Relaxation rate of a facilitated spin chain with a softened constraint

In equilibrium the sites of an infinite chain independently hold 0 or 1, with probabilities 2/3 and 1/3. Site i is redrawn at rate 1 if all of {i + 1, i + 2} are 1, and at rate 1/100 otherwise. Bound the generator's gap Δ.

All bounds are rounded outwards (lower ones down, upper ones up). The percentage width comes from the printed bounds, as does the percentage after “at least”, which is rounded down.

Minus the generator is H = Σhᵢ, where hᵢ = g(1 − average over site i), and the rate g depends on the context, which is written with a dot for that site. Comparison with independent sites gives Δ ≥ 1/100.

On 2 free sites (in parentheses) between fixed ones, the nonzero blocks of H are
(00,01,10,11)00 (and 1 more with this spectrum): [[2,−1,−1,0], [−2,3,0,−1], [−2,0,3,−1], [0,−2,−2,4]]/300, eigenvalues 0, 1/100 (×2), 1/50
(00,01,10,11)10: [[2,−1,−1,0], [−2,102,0,−100], [−2,0,3,−1], [0,−200,−2,202]]/300, characteristic polynomial x(100x − 1)(5000x² − 5100x + 67), eigenvalues 0, 1/100, 0.0133, 1.01
(00,01,10,11)11: [[101,−100,−1,0], [−200,300,0,−100], [−2,0,102,−100], [0,−200,−200,400]]/300, characteristic polynomial x(x − 1)(100x² − 201x + 35), eigenvalues 0, 0.193, 1, 1.82

On 3 free sites, the slowest blocks of H are
(000,001,010,011,100,101,110,111)00 (and 1 more with this spectrum): [[3,−1,−1,0,−1,0,0,0], [−2,4,0,−1,0,−1,0,0], [−2,0,4,−1,0,0,−1,0], [0,−2,−2,104,0,0,0,−100], [−2,0,0,0,4,−1,−1,0], [0,−2,0,0,−2,5,0,−1], [0,0,−2,0,−2,0,5,−1], [0,0,0,−200,0,−2,−2,204]]/300, eigenvalues 0, 1/100 (×2), 0.0114, 1/50 (×2), 0.0252, …
(000,001,010,011,100,101,110,111)10: [[3,−1,−1,0,−1,0,0,0], [−2,103,0,−100,0,−1,0,0], [−2,0,4,−1,0,0,−1,0], [0,−200,−2,302,0,0,0,−100], [−2,0,0,0,4,−1,−1,0], [0,−2,0,0,−2,104,0,−100], [0,0,−2,0,−2,0,5,−1], [0,0,0,−200,0,−200,−2,402]]/300, eigenvalues 0, 1/100, 0.0132, 0.0133, 0.0233, …

Upper bounds. A test function Σₓe^(ikx)uₓ gives Δ ≤ f/S, its Dirichlet form over its variance, per site. Below, [w] is 1 where the string w occurs and 0 elsewhere. For u = [00000] at k = 0, f sums probability × rate × |change|² over one direction of each move that contributes: 0000(1→0)0000 256/19683 × 1/150 × 25; 0000(1→0)0001 128/19683 × 1/150 × 16; 0000(1→0)001 64/6561 × 1/150 × 9; 0000(1→0)01 32/2187 × 1/150 × 4; 0000(1→0)10 32/2187 × 1/150 × 1; 0000(1→0)11 16/2187 × 2/3 × 1; 1000(1→0)0000 128/19683 × 1/150 × 16; 1000(1→0)0001 64/19683 × 1/150 × 9; 1000(1→0)001 32/6561 × 1/150 × 4; 1000(1→0)01 16/2187 × 1/150 × 1; 100(1→0)0000 64/6561 × 1/150 × 9; 100(1→0)0001 32/6561 × 1/150 × 4; 100(1→0)001 16/2187 × 1/150 × 1; 10(1→0)0000 32/2187 × 1/150 × 4; 10(1→0)0001 16/2187 × 1/150 × 1; 1(1→0)0000 16/729 × 1/150 × 1. S is the Fourier sum of the covariances at all distances, and both come from unrounded values. The best few distinct bounds from each length of string, with k the best multiple of π/2 or π/3 for each u:
u | mean | covariance at distance 0, 1, … | k | S | f | Δ ≤
[0] | 2/3 | 2/9 | 0 | 2/9 | 2/75 | 3/25
[00] | 4/9 | 20/81, 8/81 | 0 | 4/9 | 43/2025 | 43/900
[10] | 2/9 | 14/81, −4/81 | π | 22/81 | 23/2025 | 23/550
[000] | 8/27 | 152/729, 80/729, 32/729 | 0 | 376/729 | 316/18225 | 79/2350
[010] | 4/27 | 92/729, −16/729, 8/729 | π | 140/729 | 139/18225 | 0.0398
[0000] | 16/81 | 1040/6561, 608/6561, 320/6561, 128/6561 | 0 | 3152/6561 | 0.01407 | 0.0293
[00000] | 32/243 | 0.114, 0.0704, 0.0412, 0.0217, … | 0 | 7840/19683 | 16576/1476225 | 74/2625
[000000] | 64/729 | 0.0801, 0.0508, 0.0313, 0.0183, … | 0 | 0.308 | 0.00879 | 0.0286
Optimizing u on 2, 3, 7, 9 sites (2, 4, 64, 256 parameters, 0.6 s) gives Δ ≤ 0.0416, 0.0302, 0.0162, 0.0155.

Lower bounds. Let εₘ be the least nonzero level of m consecutive terms with the worst fixed boundary. Terms more than 2 apart commute, so their products are ≥ 0, and ‖h‖ ≤ 1. Squaring the block and adding its translates, as Knabe did, then gives Δ ≥ (mεₘ − 2²)/(m − 2), which no length below makes positive. More flexibly, a semidefinite program makes Σᵢⱼhᵢhⱼ/(m − |i − j|) − γΣhᵢ/m + Y⊗1 − 1⊗Y ≥ 0 on the block, where Y acts on the excited states of m − 1 terms, within each class of strings that they connect. Over all translates Y cancels and only distant products are missing, so H² ≥ γH and Δ ≥ γ.
m | largest matrix | εₘ ≥ | that boundary | unknowns in Y | γ | seconds
3 | 8 | 1/100 | …00 | 24 | fails (≈ −0.65) | 0.02
4 | 16 | 1/100 | …00 | 112 | fails (≈ −0.15) | 0.03
5 | 32 | 1/100 | …00 | 480 | fails (≈ −0.013) | 0.1
6 | 64 | 1/100 | …00 | 1984 | 0.00796 | 2
7 | 128 | 0.0099999 | …00 | 8064 | 0.0131 | 93
8 | 256 | 0.0099999 | …00 | – | not run | 0.2

What mattered at m = 6. Each version of that inequality is limited by a worst block state (uncertified), whose products at distance 0, 1, … add up to about the best γ, in units of its energy. With Y = 0 it has ≈0, ≈0, ≈0, 64, 8, 28% of its energy on successive terms, whereas Y forces equal shares.
version | % of its energy in the leading contexts | products by distance | γ
Y = 0 | ·11: 89, ·00: 5, ·10: 4, ·01: 2 | 0.886, −0.195, −0.902, ≈0, ≈0, ≈0 | none
no products beyond distance 2 | ·11: 63, ·00: 15, ·10: 14, ·01: 8 | 0.634, −0.315, −0.468 | none
full | ·00: 42, ·10: 27, ·11: 21, ·01: 10 | 0.2176, −0.1024, −0.1508, 0.0326, 0.0084, 0.0025 | 0.00796

So 0.0131 ≤ Δ ≤ 0.0155, a width of 15% of the upper bound. The level ε₈ ≤ 0.0100001, with ≈0, ≈0, ≈0, ≈0, ≈0, ≈0, 40, 60% of its energy on successive terms (averaged over its degenerate states), lies at least 23% below Δ: the ends put it inside the bulk gap.